Extended Bose–Hubbard model on the chain of linked triangles at filling 1/2

Each site of the infinite chain of linked triangles (each triangle has a base AA and a tip B, and a link joins each base to the next) holds any number of bosons, n = b†b. An A site (2/3 of all) has 1 tip bond, 1 base bond and 1 link bond, and a B site has 2 tip bonds.
H = −Σ_tip K_ij − Σ_base K_ij − 0.1 Σ_link K_ij + (2/3) Σ_tip n_i n_j + (2/3) Σ_base n_i n_j + (1/15) Σ_link n_i n_j + Σ u_i, with K_ij = b_i†b_j + h.c. and u = (3/2)n(n − 1).
Bound e, the lowest energy per site at mean density ⟨n⟩ = 1/2.

Bounds and percentage ranges are rounded outwards (lower ends down, upper ends up). Gaps and other percentages come from the printed numbers.

Anderson's bound writes H as a sum of overlapping cluster Hamiltonians h, each at least its lowest level. Single bonds need no chemical potential here. Each h conserves N = Σ n, so small N can be diagonalized (levels at or near the minimum are rounded down, to certified floors). For the tail of large N, h is bounded by a sum of one-site floors, since ±K_ij ≤ n_i + n_j, and n_i n_j ≥ 0.
A tip bond, from A to B, has h = −K₁₂ + (2/3)n₁n₂ + (10/21)u₁ + ½u₂. On |0, 2⟩, |1, 1⟩, |2, 0⟩ it is [3/2, −√2, 0; −√2, 2/3, −√2; 0, −√2, 10/7]. For N = 0…4 the lowest levels are 0, −1.00001, −0.9741, 0.098, 2.2215. For whole n the floor is (5/7)n² − (12/7)n ≥ 2n − 33/7 on A and 0.75n² − 1.75n ≥ 2n − 4.5 on B, so h ≥ 2N − 129/14, which is at least 0.78571 from N = 5 on.
A base bond has h = −K₁₂ + (2/3)n₁n₂ + (10/21)(u₁ + u₂). On |1, 1⟩, |2, 0⟩ (symmetrized) it is [2/3, −2; −2, 10/7]. For N = 0…4 the lowest levels are 0, −1.00001, −0.9883, 0.0531, 2.1295. For whole n the floor is (5/7)n² − (12/7)n ≥ 2n − 33/7 on each end, so h ≥ 2N − 66/7, which is at least 0.57142 from N = 5 on.
A link bond has 0.1 times the h of a base bond.
So e ≥ 2/3 × (−1.00001) + 1/3 × (−1.00001) + 1/3 × (−0.10001) ≥ −1.0334.

Trial states bound e from above. The best Gutzwiller product of one-site states that was found has probabilities P(0), P(1), … ≈ 0.545, 0.407, 0.046, 0.002, <0.001, … with |⟨b⟩| = 0.68 on A, and 0.554, 0.402, 0.043, 0.001, <0.001, … with |⟨b⟩| = 0.67 on B. From its unrounded amplitudes, on-site energy 0.1498, neighbours' interaction 0.1723 and hopping −0.9482 give e ≤ −0.6261. Products of clusters of 2 sites, holding 1/2 of the tip bonds and 1/2 of the link bonds, give −0.6548. Matrix-product states of bond dimension 2, 4, 8 and 12 give −0.7819, −0.7979, −0.7980 and −0.7982.

In the table, a cluster's bonds first have equal weights within a class, each with its share of its ends. Then each u, n, K_ij and n_i n_j gets its own weight. The chemical potential is optimized for every entry. Sectors up to the listed N (lower for a row's smaller clusters) are certified one by one, on symmetric states, which hold the lowest level by Perron–Frobenius. A star is all the bonds at one site. A double star is a bond and every bond that touches it. A star's rim is the bonds among its tips. 'With all neighbours' adds every adjacent site, and all bonds among them. A ball of radius 2 has the sites within two steps of one, and their bonds. An asterisk means that the tail's floor is reached, so a higher N could do better. Gaps from the reweighted bounds to −0.7982 are relative to T = 0.993, the size of the hopping energy in the matrix-product state.
clusters | sites | N ≤ | states in the largest sector | e ≥ (equal) | e ≥ (reweighted) | gap | seconds
bonds | 2, 2, 2 | 24 | 25 | −1.0334 | −1.0334 | 24% | 0.2
triangles + link bonds | 3, 2 | 16 | 81 | −0.8249 | −0.8220* | 2.4% | 0.3
stars | 4, 3 | 21 | 2024 | −0.8300 | −0.8244* | 2.6% | 2
stars with their rims | 4, 3 | 21 | 2024 | −0.8152 | −0.8127* | 1.5% | 2
triangles with all neighbours | 5 | 19 | 4455 | −0.8107 | −0.8072* | 0.91% | 2
double stars | 4, 5, 6 | 23 | 49140 | −0.8167 | −0.8073* | 0.92% | 25
bonds with all neighbours | 4, 5, 6 | 18 | 16852 | −0.8106 | −0.8065 | 0.84% | 6
balls of radius 2 | 7, 5 | 17 | 100947 | −0.8316* | −0.8032* | 0.50% | 74

For the balls of radius 2, leaving the weights of n, of u or of the bonds unoptimized gives −0.8045, −0.8041 or −0.8057. With all weights free, also making equivalent sites agree on every P(n) up to n = 4 is inconclusive, as that search ended with a weaker bound. Thus −0.8032 ≤ e ≤ −0.7982, and the Gutzwiller bound is too high by 17% to 18% of T.

With the hopping scaled by s, using reweighted triangles with all neighbours:
s | e ≥ | Gutzwiller e ≤ | its largest |⟨b⟩|
1/4 | −0.0840 | 0.0197 | 0.59
1/2 | −0.3153 (limited by the tail) | −0.1741 | 0.64
3/4 | −0.5586 (limited by the tail) | −0.3934 | 0.67
5/4 | −1.0584 (limited by the tail) | −0.8662 | 0.69
3/2 | −1.3112 (limited by the tail) | −1.1109 | 0.69
2 | −1.8195 | −1.6082 | 0.70
As e is concave in s, the true hopping energy at s = 1 is at least (−1.8195 + 0.7982)/1 = −1.0213 and at most (−0.7982 + 0.3153)/0.5 = −0.9658.